Valence bonds for a Heisenberg magnet on a graph of five sites and seven bonds

Site i has spin sᵢ and spin vector Sᵢ (ħ = 1). Enclose the lowest level E₀ of total spin 1/2, for
  (a) H = 2S₁·S₂ + 2S₁·S₃ + 2S₁·S₄ + 2S₂·S₃ + 2S₂·S₄ + 2S₃·S₄ + S₄·S₅, with all spins 1/2
  (b) H = 2S₁·S₂ + S₁·S₃ + 2S₁·S₄ + S₂·S₃ + 2S₂·S₄ + S₃·S₄ + 2S₄·S₅, with all spins 1/2
  (c) H = 2S₁·S₂ + 2S₁·S₃ + 3S₁·S₄ + 2S₂·S₃ + 3S₂·S₄ + 3S₃·S₄ + 2S₄·S₅, with all spins 1/2

(a) Let (i j) be the singlet ↑ᵢ↓ⱼ − ↓ᵢ↑ⱼ, and let the unpaired spin point up. A basis is a = (1 2)(3 4), b = (2 3)(4 5), c = (1 2)(4 5), d = (1 4)(2 3), e = (2 5)(3 4). The operator Tᵢⱼ = ½ − 2Sᵢ·Sⱼ is 1 minus the swap, and crossed bonds reduce by (1 3)(2 4) = (1 2)(3 4) + (1 4)(2 3) and (1 3)↑₂ = (1 2)↑₃ + (2 3)↑₁. It turns a, b, c, d, e into
  T₁₂: 2a, −c, 2c, −a, −a
  T₁₃: a + d, b + c, b + c, a + d, −a − b − c − d
  T₁₄: −d, −d, a + b + c + d + e, 2d, a + b + c + d + e
  T₂₃: −d, 2b, −b, 2d, −b
  T₂₄: a + d, b + e, −a − b − d − e, a + d, b + e
  T₃₄: 2a, −e, −a, −a, 2e
  T₄₅: −c, 2b, 2c, −b, −b
Here H = 13/4 + K/2 with K = −2T₁₂ − 2T₁₃ − 2T₁₄ − 2T₂₃ − 2T₂₄ − 2T₃₄ − T₄₅, and
  Ka = −12a + c
  Kb = −10b + 2d
  Kc = 2a − 10c
  Kd = b − 12d
  Ke = 2a + b − 8e

The characteristic polynomial is x⁵ + 52x⁴ + 1072x³ + 10952x² + 55460x + 111392 = (x + 8)(x² + 22x + 118)². The lowest root is −11 − √3 ≈ −12.7321. Hence E₀ = −9/4 − √3/2 ≈ −3.1160. The best single pairing, (1 4)(2 3), has −3, so resonance supplies about 3.7% of E₀.

(b) Here H = 11/4 + K/2 with K = −2T₁₂ − T₁₃ − 2T₁₄ − T₂₃ − 2T₂₄ − T₃₄ − 2T₄₅, and
  Ka = −9a + 2c
  Kb = −9b + c + 2d − e
  Kc = a − 11c
  Kd = 2b − 9d
  Ke = a − c − d − 6e

The characteristic polynomial is x⁵ + 44x⁴ + 762x³ + 6488x² + 27145x + 44620 = (x² + 20x + 97)(x³ + 24x² + 185x + 460). At x = −11 − u, x³ + 24x² + 185x + 460 is −(u³ + 9u² + 20u + 2), which has no zero for u ≥ 0. The lowest root is −10 − √3 ≈ −11.7321. Hence E₀ = −9/4 − √3/2 ≈ −3.1160. The best single pairing, (1 2)(4 5), has −3, so resonance supplies about 3.7% of E₀.

(c) Here H = 17/4 + K/2 with K = −2T₁₂ − 2T₁₃ − 3T₁₄ − 2T₂₃ − 3T₂₄ − 3T₃₄ − 2T₄₅, and
  Ka = −15a + 2c
  Kb = −13b + 3d
  Kc = 3a − 13c
  Kd = 2b − 15d
  Ke = a − c − d − 12e

The characteristic polynomial is x⁵ + 68x⁴ + 1834x³ + 24528x² + 162729x + 428652 = (x + 12)(x² + 28x + 189)². The lowest root is −14 − √7 ≈ −16.6458. Hence E₀ = −11/4 − √7/2 ≈ −4.0729. The best single pairing, (1 2)(3 4), has −15/4, so resonance supplies about 7.9% of E₀.